The mixture A₄B₂C in a one-dimensional trap, with contact forces

Four bosons A of mass 1, two bosons B of mass 6 and one particle C of mass 6 move in ℝ, each with p²/2m + ½mx² (ħ = ω = 1). A pair at distance r has V = 0.5δ(r) for AA, V = 0.25δ(r) for AB, V = −δ(r) for AC, V = 0 for BB and V = −0.5δ(r) for BC. E is the ground-state energy.

Bounds, including those on the pairs' levels, are rounded outwards (lower ones down, upper ones up). The gap and percentages come from the printed numbers.

The total mass is 4 + 12 + 6 = 22. Post's identity makes H − 1/2 a sum of pair terms ½wp² + ½kr² + V, with k = mm′/22 and w = (m + m′)²/(22mm′). For gδ(r) the lowest level is η√(wk), where 2Γ(¾ − η/2)/Γ(¼ − η/2) = −γ and γ = g/(w³k)^¼.
pair | number | k | w | √(wk) | γ | η | level ≥
AA | 6 | 1/22 | 2/11 | 0.09091 | 3.889 | 1.2473 | 0.1133
AB | 8 | 3/11 | 49/132 | 0.3182 | 0.7274 | 0.8133 | 0.2587
AC | 4 | 3/11 | 49/132 | 0.31818 | −2.90972 | −4.20436 | −1.3378
BB | 1 | 18/11 | 2/11 | 0.5455 | 0 | 0.5000 | 0.2727
BC | 2 | 18/11 | 2/11 | 0.54545 | −1.587713 | −1.17588 | −0.6414
So E ≥ 0.5 + 6 × 0.1133 + 8 × 0.2587 − 4 × 1.3378 + 0.2727 − 2 × 0.6414 = −3.1119.

The internal kinetic energy of A₄ and B₂ can be reshared, since any normalized mix of pᵢ − P/N, pⱼ − P′/N′ and two species' relative momentum is conjugate to r, with P and P′ their total momenta. A share s from N bosons of total mass M gives like pairs w = 4s/M, and n unlike pairs √w = Σ√(s(N − 1)²/Mn) + √((M + M′)²/22MM′n). A gives 0.086 (was 2/11) to AA, 0.078 (was 6/11) to AB and 0.836 (was 3/11) to AC; B gives 0.06 (was 2/11) to AB, 0.116 (was 6/11) to BB and 0.824 (was 3/11) to BC (80 ms to optimize).
pair | w, rounded down | √(wk) | γ | η | level ≥
AA | 0.086 × 1 ≥ 0.086000 | 0.06252 | 6.819 | 1.3456 | 0.0841
AB | [√(0.078 × 9/32) + √(0.06 × 1/96) + √(1/33)]² ≥ 0.12054 | 0.18131 | 1.6911 | 1.03745 | 0.1881
AC | [√(0.836 × 9/16) + √(25/528)]² ≥ 0.81603 | 0.47176 | −1.611715 | −1.21624 | −0.5738
BB | 0.116 × 1/3 ≥ 0.038666 | 0.2515 | 0 | 0.5000 | 0.1257
BC | [√(0.824 × 1/24) + √(9/88)]² ≥ 0.25511 | 0.64611 | −1.23155677 | −0.63625 | −0.4111
Now E ≥ 0.5 + 6 × 0.0841 + 8 × 0.1881 − 4 × 0.5738 + 0.1257 − 2 × 0.4111 = −0.4823.

From above take exp(−½Σar²), with a = −0.029 for AA, 0.23 for AB, 0.57 for AC, 2 for BB and 4.1 for BC. A pair has ⟨r²⟩ = (1/2)R and ⟨δ⟩ = 1/√(πR), where R is its resistance in a network of conductances a. Modes within A have stiffness −4 × 0.029 + 2 × 0.23 + 1 × 0.57 = 0.914 and within B have stiffness 4 × 0.23 + 2 × 2 + 1 × 4.1 = 9.02. Energies are rounded up.
pair | R | (1/4)a(1/m + 1/m′) | (1/4)kR | ⟨V⟩ | all such pairs
AA | 2/0.914 ≈ 2.188 | −0.0145 | 0.0249 | 0.1908 | 1.2072
AB | (3/4)/0.914 + (1/2)/9.02 + 1/3.624 ≈ 1.152 | 0.0671 | 0.0786 | 0.1315 | 2.2176
AC | (3/4)/0.914 + 1/3.783 ≈ 1.085 | 0.1663 | 0.0740 | −0.5416 | −1.2052
BB | 2/9.02 ≈ 0.22173 | 0.1667 | 0.0908 | 0 | 0.2575
BC | (1/2)/9.02 + 1/9.218 ≈ 0.1639 | 0.3417 | 0.0671 | −0.6967 | −0.5758
With the centre of mass, E ≤ 2.4013.

So −0.4823 ≤ E ≤ 2.4013. The gap 2.8836 is 50% of the trial state's Σ|⟨V⟩| = 5.76, and resharing closed 48% of Post's. Gaussians of the unrounded widths overshoot the reshared levels by totals of 0.8485 for AA, 0.3853 for AB, 1.1770 for AC, 0.0087 for BB and 0.3412 for BC, leaving 0.1229 for the trial state's extra kinetic energy and rounding. Attraction wins, as E is below the free 3.5.

Changing only AB gives:
V for AB | A's share to AB | Post | reshared | upper
−0.25δ(r) | 0.247 | −5.308 | −3.307 | −0.011
0.125δ(r) | 0.053 | −3.455 | −0.746 | 1.856
0.5δ(r) | 0.118 | −2.649 | −0.201 | 3.398